Is the CCSD density matrix that of any state? H₂SiF⁺ with Si–F at 1.9 Å, (10e, 9o)

The model geometry is planar C2v, with these bond lengths in Å: Si–F 1.57; each Si–H 1.47. Angle: H1–Si–H2 129°. From there Si–F is set to 1.9 Å, the pieces moving rigidly. H is the Coulomb Hamiltonian of 10 electrons in the 9 natural orbitals of a ¹A₁ CASSCF/cc-pVDZ solution, with 7 inner orbitals (5 a₁, 1 b₁, 1 b₂) kept full. This finite model is defined by its integrals in double precision, and its lower bounds say nothing about the continuum.

Orbitals (C2v labels; main atomic weights; outer means beyond the valence shells):
1 (a₁): σ(Si–H); Si 3s 53%, H 1s 40%
2 (b₂): σ(Si–H); H 1s 45%, Si 3p 44%
3 (b₂): F 2p
4 (b₁): F 2pπ
5 (a₁): σ(Si–F); F 2p 76%, Si 3p 16%
6 (a₁): σ*(Si–F); Si 3p 25%, Si 3s 24%, F 2p 16%, non-valence 22%
7 (b₁): partly outer F p
8 (b₂): outer F p
9 (a₁): σ*(Si–H); H 1s 42%, Si 3p 29%, non-valence 11%

The determinant Φ with occupations |222220000⟩ lies at −389.1945 hartree. E is H's lowest singlet eigenvalue, in millihartree (mEh) from there, and −E will be called the correlation energy. Which positivity conditions do the CCSD moments break, and does that take the CCSD energy below E?

Energy bounds are rounded outwards (lower ones down, upper ones up), and the Hartree–Fock, MP2, CCSD and CCSD(T) energies towards E. The bounds' gaps, and the percentages that follow, come from the printed numbers.

⟨H⟩ is linear in the one- and two-electron density matrices (the moments), so its minimum under conditions that every state obeys is a lower bound, here certified in interval arithmetic. The minimizing moments are called the optimum. With annihilators a, occupations n = a†a and their total N, ⟨B†B⟩ ≥ 0 for any linear combination B of monomials aa (D), a†a† (Q) or a†a (G). For aaa (T1) or a†aa (T2), the three-electron terms cancel in ⟨B†B + BB†⟩ ≥ 0. The moments are spin-invariant, and obey the sum rules ⟨X(N − 10)⟩ = ⟨XS_z⟩ = 0 for X = 1 or a†a.

Full CI (1,408 ¹A₁ functions) gives a state Ψ with the leading weights |222220000⟩ 0.950, |222202000⟩ 0.0095, |222111100⟩ 0.0082, |221211010⟩ 0.0060, |221120110⟩ 0.0051, |222020200⟩ 0.0038. Ψ proves E ≤ −127.454 and is numerically exact, so a lower bound's gap to that is its own slack. MP2, CCSD (iterated from the CISD amplitudes) and CCSD(T) are floating-point values for the same H, on the restricted Hartree–Fock solution that Φ relaxes to. Its HOMO–LUMO gap is 0.82 hartree. In mEh from Φ, it lies at −0.479, MP2 at −125.341, CCSD at −125.813 and CCSD(T) at −126.887.

The CCSD moments are symmetrized matrix elements between its left (Λ) and right states. They obey the sum rules and give its energy, but since the two states differ, squares need not be positive. Like the optima, they are uncertified. In this selection, n with no arrow counts both spins, and S is an orbital's spin.
rounded mean of | Ψ | CCSD | DQG+T1+T2 | DQG
n₁ | 1.995 | 1.995 | 1.995 | 1.992
n₂ | 1.986 | 1.986 | 1.986 | 1.983
n₃ | 1.979 | 1.980 | 1.979 | 1.977
n₄ | 1.976 | 1.977 | 1.976 | 1.974
n₅ | 1.961 | 1.963 | 1.961 | 1.958
n₆ | 0.042 | 0.041 | 0.042 | 0.050
n₇ | 0.024 | 0.022 | 0.024 | 0.026
n₈ | 0.020 | 0.019 | 0.020 | 0.022
n₉ | 0.017 | 0.017 | 0.017 | 0.019
a†₆↑a†₆↓a₅↓a₅↑ | −0.098 | −0.097 | −0.099 | −0.108
a†₇↑a†₇↓a₄↓a₄↑ | −0.063 | −0.062 | −0.064 | −0.066
a†₉↑a†₉↓a₂↓a₂↑ | −0.055 | −0.056 | −0.055 | −0.053
S₅·S₆ | −0.010 | −0.010 | −0.010 | −0.010
S₄·S₇ | −0.010 | −0.010 | −0.010 | −0.010

An eigenvalue is the least value of a condition's mean square over B with coefficients of norm 1. For the CCSD moments:
condition | eigenvalue | its operator B
D | −0.00008 | 0.68 a₇↓a₆↑ − 0.68 a₇↑a₆↓ − 0.20 a₉↓a₇↑ + 0.20 a₉↑a₇↓ + …
Q | −0.00010 | 0.98 a†₅↑a†₅↓ − 0.12 a†₄↑a†₄↓ + 0.10 a†₆↑a†₆↓ + …
G | −0.00008 | 0.84 a†₅↑a₆↓ − 0.38 a†₄↑a₇↓ − 0.31 a†₅↑a₉↓ + 0.19 a†₃↑a₈↓ + …
T1 | above −10⁻⁵ | –
T2 | −0.00013 | 0.30 a†₄↑a₇↑a₅↑ + 0.30 n₆↓a₆↑ − 0.29 n₅↑a₆↑ + 0.25 n₇↑a₆↑ + 0.25 n₉↓a₆↑ + …

CCSD violates D, for example on orbitals 4 [F 2pπ], 5 [σ(Si–F)], 6 [σ*(Si–F)] and 7 [partly outer F p]. Take B₁ = a₅↑a₄↑ and B₂ = a₇↑a₆↑.
rounded mean of | Ψ | CCSD
B₁†B₁ = n₄↑n₅↑ | 0.97052 | 0.97132
B₂†B₂ = n₆↑n₇↑ | 0.00182 | 0.00133
B₁†B₂ = a†₄↑a†₅↑a₇↑a₆↑ | 0.03760 | 0.03646
In the last column the cross term's size exceeds the Cauchy–Schwarz limit √(0.97132×0.00133) = 0.03594. For B = B₁ − 24B₂, ⟨B†B⟩ = 0.97132 + 576×0.00133 − 48×0.03646 = −0.01268, against 0.21404 in Ψ.

CCSD violates Q, for example on orbitals 3 [F 2p], 4 [F 2pπ], 7 [partly outer F p] and 8 [outer F p]. Take B₁ = a†₇↑a†₈↑ and B₂ = a†₃↑a†₄↑.
rounded mean of | Ψ | CCSD
B₁†B₁ = (1−n₇↑)(1−n₈↑) = 1 − n₇↑ − n₈↑ + n₇↑n₈↑ | 0.97939 | 0.98020
B₂†B₂ = (1−n₃↑)(1−n₄↑) = 1 − n₃↑ − n₄↑ + n₃↑n₄↑ | 0.00125 | 0.00097
B₁†B₂ = a₈↑a₇↑a†₃↑a†₄↑ = a†₃↑a†₄↑a₈↑a₇↑ | −0.03219 | −0.03139
In the last column the cross term's size exceeds the Cauchy–Schwarz limit √(0.98020×0.00097) = 0.03083. For B = B₁ + 28B₂, ⟨B†B⟩ = 0.98020 + 784×0.00097 − 56×0.03139 = −0.01716, against 0.15675 in Ψ.

CCSD violates G, for example on orbitals 4 [F 2pπ], 5 [σ(Si–F)], 6 [σ*(Si–F)] and 7 [partly outer F p]. Take B₁ = a†₇↑a₅↓, B₂ = a†₄↑a₆↓ and B₃ = a†₅↑a₇↓.
rounded mean of | Ψ | CCSD
B₁†B₁ = n₅↓(1−n₇↑) = n₅↓ − n₅↓n₇↑ | 0.97208 | 0.97288
B₂†B₂ = (1−n₄↑)n₆↓ = n₆↓ − n₄↑n₆↓ | 0.00333 | 0.00284
B₃†B₃ = (1−n₅↑)n₇↓ = n₇↓ − n₅↑n₇↓ | 0.00330 | 0.00283
B₁†B₂ = a†₅↓a₇↑a†₄↑a₆↓ = a†₄↑a†₅↓a₇↑a₆↓ | 0.05193 | 0.05087
B₁†B₃ = a†₅↓a₇↑a†₅↑a₇↓ = −a†₅↑a†₅↓a₇↓a₇↑ | 0.00857 | 0.00862
B₂†B₃ = a†₆↓a₄↑a†₅↑a₇↓ = −a†₅↑a†₆↓a₇↓a₄↑ | 0.00126 | 0.00126
For B = B₁ − 19B₂ + 5B₃, the last column gives ⟨B†B⟩ = 0.97288 + 361×0.00284 + 25×0.00283 − 38×0.05087 + 10×0.00862 − 190×0.00126 = −0.01739, against 0.12967 in Ψ.

The lower bounds L are:
conditions | L | gap over −E | seconds
DQ | −825.047 | 547% | 0.2
DQG | −134.780 | 5.7% | 0.4
DQG+T1 | −131.092 | 2.9% | 0.7
DQG+T1+T2 | −127.858 | 0.32% | 4.6
Each comes with an identity ⟨H⟩ − L = a sum of squares, which holds for any moments that obey the sum rules. Split by condition, the certificates found give, in mEh:
certificate | moments | D | Q | G | T1 | T2 | rounding | ⟨H⟩ − L
DQ | Ψ | 310.397 | 387.195 | – | – | – | 0.001 | 697.593
DQ | CCSD | 304.176 | 395.058 | – | – | – | 0.000 | 699.234
DQG | Ψ | 0.532 | 1.294 | 5.498 | – | – | 0.002 | 7.326
DQG | CCSD | 0.527 | 1.156 | 7.283 | – | – | 0.001 | 8.967
DQG+T1 | Ψ | 0.108 | 0.333 | 2.170 | 1.027 | – | 0.000 | 3.638
DQG+T1 | CCSD | 0.038 | 0.338 | 3.893 | 1.010 | – | 0.000 | 5.279
DQG+T1+T2 | Ψ | 0.000 | 0.001 | 0.195 | 0.000 | 0.207 | 0.001 | 0.404
DQG+T1+T2 | CCSD | 0.000 | 0.006 | 0.942 | 0.000 | 1.097 | 0.000 | 2.045

CCSD is at least 1.641 mEh above E (about 1.3% of −E), although no state has its moments. CCSD(T) is at least 0.567 mEh above E (about 0.44% of −E). MP2 is at least 2.113 mEh above E (about 1.7% of −E).